Lower bounds from smaller clusters, for charges (+3, −2, +3, −2, −2) of masses (10, 3, 1, 1, 1) in a plane

Five point charges move in a continuous plane, with H = Σ pᵢ²/2mᵢ + Σᵢ<ⱼ qᵢqⱼ/rᵢⱼ and ħ = 1. Particles 1 to 5 have charges +3, −2, +3, −2, −2 and masses 10, 3, 1, 1, 1. E is the bottom of the spectrum, at zero total momentum, with identical particles symmetric in space. Labels such as 12 name groups of particles. Bound E by splitting H.

Bounds are rounded outwards (lower ones down, upper ones up). Gaps, and percentages of them, come from the printed numbers.

If H is split into pieces, E is at least the sum of their ground energies. An attraction −g/r with kinetic energy νk²/2, where the momentum k is conjugate to the separation, has the ground energy −2g²/ν. An isolated pair has ν = 1/mᵢ + 1/mⱼ:
attracting pairs | g | ν | energy alone
12 | 6 | 13/30 | −166.2
14, 15 | 6 | 1.1 | −65.45
23 | 6 | 4/3 | −54
34, 35 | 6 | 2 | −36

Drop the repulsions (13, 24, 25, 45) and divide each particle's kinetic energy equally among its attractions. Rounded down, the pairs get ν₁₂ = 0.2; ν₁₄ = ν₁₅ = 8/15; ν₂₃ = 0.5; ν₃₄ = ν₃₅ = 5/6, so E ≥ −2[36/0.2 + 2 × 36/(8/15) + 36/0.5 + 2 × 36/(5/6)] = −946.80. Better, particle 1 gives all to 12; 2 gives all to 12; 3 gives 0.6 to 23, 0.2 to 34 and 0.2 to 35; 4 gives 0.6 to 14 and 0.4 to 34; 5 gives 0.6 to 15 and 0.4 to 35. Then ν₁₂ = 13/30; ν₁₄ = ν₁₅ = ν₂₃ = ν₃₄ = ν₃₅ = 0.6, and E ≥ −2[36/(13/30) + 5 × 36/0.6] ≥ −766.16.

At zero total momentum p₁ can be eliminated, and any combination Σcₙpₙ with cⱼ − cᵢ = 1 (and c₁ = 0) is conjugate to the separation of i and j. A semidefinite program picks
k₁₂ = p₂ + 0.394p₃ + 0.211p₄ + 0.211p₅, ν₁₂ = 0.404
k₁₄ = 0.056p₂ + 0.204p₃ + p₄ + 0.09p₅, ν₁₄ = 0.784
k₁₅ = 0.056p₂ + 0.204p₃ + 0.09p₄ + p₅, ν₁₅ = 0.784
k₂₃ = −0.166p₂ + 0.834p₃ + 0.151p₄ + 0.151p₅, ν₂₃ = 0.774
k₃₄ = −0.032p₂ − 0.473p₃ + 0.527p₄ − 0.076p₅, ν₃₄ = 0.964
k₃₅ = −0.032p₂ − 0.473p₃ − 0.076p₄ + 0.527p₅, ν₃₅ = 0.964
To three decimals, Σνk² is 0.432p₂² + 1.098p₃² + 1.099p₄² + 1.099p₅² + 0.198p₂·p₃ + 0.2p₂·p₄ + 0.2p₂·p₅ + 0.199p₃·p₄ + 0.199p₃·p₅ + 0.199p₄·p₅, and twice the kinetic energy is 0.433p₂² + 1.1p₃² + 1.1p₄² + 1.1p₅² + 0.2p₂·p₃ + 0.2p₂·p₄ + 0.2p₂·p₅ + 0.2p₃·p₄ + 0.2p₃·p₅ + 0.2p₄·p₅. Unrounded, the latter minus the former is positive semidefinite. So E ≥ −2[36/0.404 + 2 × 36/0.784 + 36/0.774 + 2 × 36/0.964] ≥ −604.30.

A triple can also keep part of a repulsion. Each takes a positive part of the kinetic form, which fixes its three ν (rounded here, with their shares of the isolated values; the rest of each is spent in triples that lack that pair). Its energy is at least inf (hφ)/φ for its Hamiltonian h and any φ > 0 (Barta). Here log φ is a polynomial of 255 terms in compactified distances, and Bernstein expansions verify the infimum. With optimized shares:
124 (and likewise 125): potential −1.8/r₁₂ − 3.84/r₁₄ + 3.36/r₂₄, with ν₁₂ = 0.1254 (29%), ν₁₄ = 0.5347 (49%), ν₂₄ = 0.3780 (28%). Its pair 14 alone would have −55.15, and the triple is above −55.977.
145: potential −0.36/r₁₄ − 0.36/r₁₅ + 0.44/r₄₅, with ν₁₄ = 0.05544 (5.0%), ν₁₅ = 0.05544 (5.0%), ν₄₅ = 0.04691 (2.3%). Its pair 14 alone would have −4.675, and the triple is above −4.797.
123: potential −2.4/r₁₂ − 5.1/r₂₃ + 4.77/r₁₃, with ν₁₂ = 0.1780 (41%), ν₂₃ = 0.7472 (56%), ν₁₃ = 0.2804 (25%). Its pair 23 alone would have −69.62, and the triple is above −70.738.
234 (and likewise 235): potential −0.45/r₂₃ − 0.72/r₃₄ + 0.64/r₂₄, with ν₂₃ = 0.09405 (7.1%), ν₃₄ = 0.17449 (8.7%), ν₂₄ = 0.01897 (1.4%). Its pair 34 alone would have −5.942, and the triple is above −6.170.
345: potential −2.76/r₃₄ − 2.76/r₃₅ + 3.56/r₄₅, with ν₃₄ = 0.6092 (30%), ν₃₅ = 0.6092 (30%), ν₄₅ = 0.0825 (4.1%). Its pair 34 alone would have −25.01, and the triple is above −26.479.
134 (and likewise 135): potential −1.8/r₁₄ − 2.52/r₃₄ + 2.115/r₁₃, with ν₁₄ = 0.3976 (36%), ν₃₄ = 0.6482 (32%), ν₁₃ = 0.0554 (5.0%). Its pair 34 alone would have −19.59, and the triple is above −25.670, by a smaller φ of 71 terms.
So E ≥ −2 × 55.977 − 4.797 − 70.738 − 2 × 6.170 − 26.479 − 2 × 25.670 ≥ −277.65.

From above, 300 correlated Gaussians give E ≤ −225.92, in ball arithmetic. Relative to that energy:
pieces | E ≥ | gap | seconds
pairs, equal shares | −946.80 | 319% | –
pairs, tuned shares | −766.16 | 239% | –
pairs, mixed momenta | −604.30 | 167% | 0.05
triples | −277.65 | 23% | 330
Thus −277.65 ≤ E ≤ −225.92, from the row for triples. Triples close 86% of the gap that pairs leave.

The rest is uncertified. The triples' own trial energies add up to −269.35, so up to about 16% of their gap comes from bounding them, and the rest from the splitting. With the repulsions dropped, the best triples would give about −578. In the Gaussian state the repulsion is 60.3 (13), 67.8 (24, 25) and 24.2 (45), or 40% of the pairs' gap of 378.38. Each triple's mean in that state exceeds its bound. The last column is the loss, relative to |E|, of the best splitting without that triple and its copies.
triple | mean | excess, over all copies | loss without it
124 (×2) | −50.979 | 9.996 | 20%
145 | −2.612 | 2.185 | under 0.5%
123 | −64.156 | 6.582 | 18%
234 (×2) | −2.157 | 8.026 | 1.3%
345 | −18.376 | 8.103 | 6.2%
134 (×2) | −17.252 | 16.836 | 15%

The relaxations' optimal ⟨1/r⟩, beside the Gaussian state's:
pairs | coupling | pairs' optimum | triples' optimum | Gaussians
12 | −6 | 59.4 | 39 | 53.1
13 | +9 | dropped | 6.8 | 6.70
14, 15 | −6 | 30.6 | 16 | 9.79
23 | −6 | 31.0 | 16 | 7.43
24, 25 | +4 | dropped | 6.1 | 8.48
34, 35 | −6 | 24.9 | 13 | 10.3
45 | +4 | dropped | 4.8 | 6.04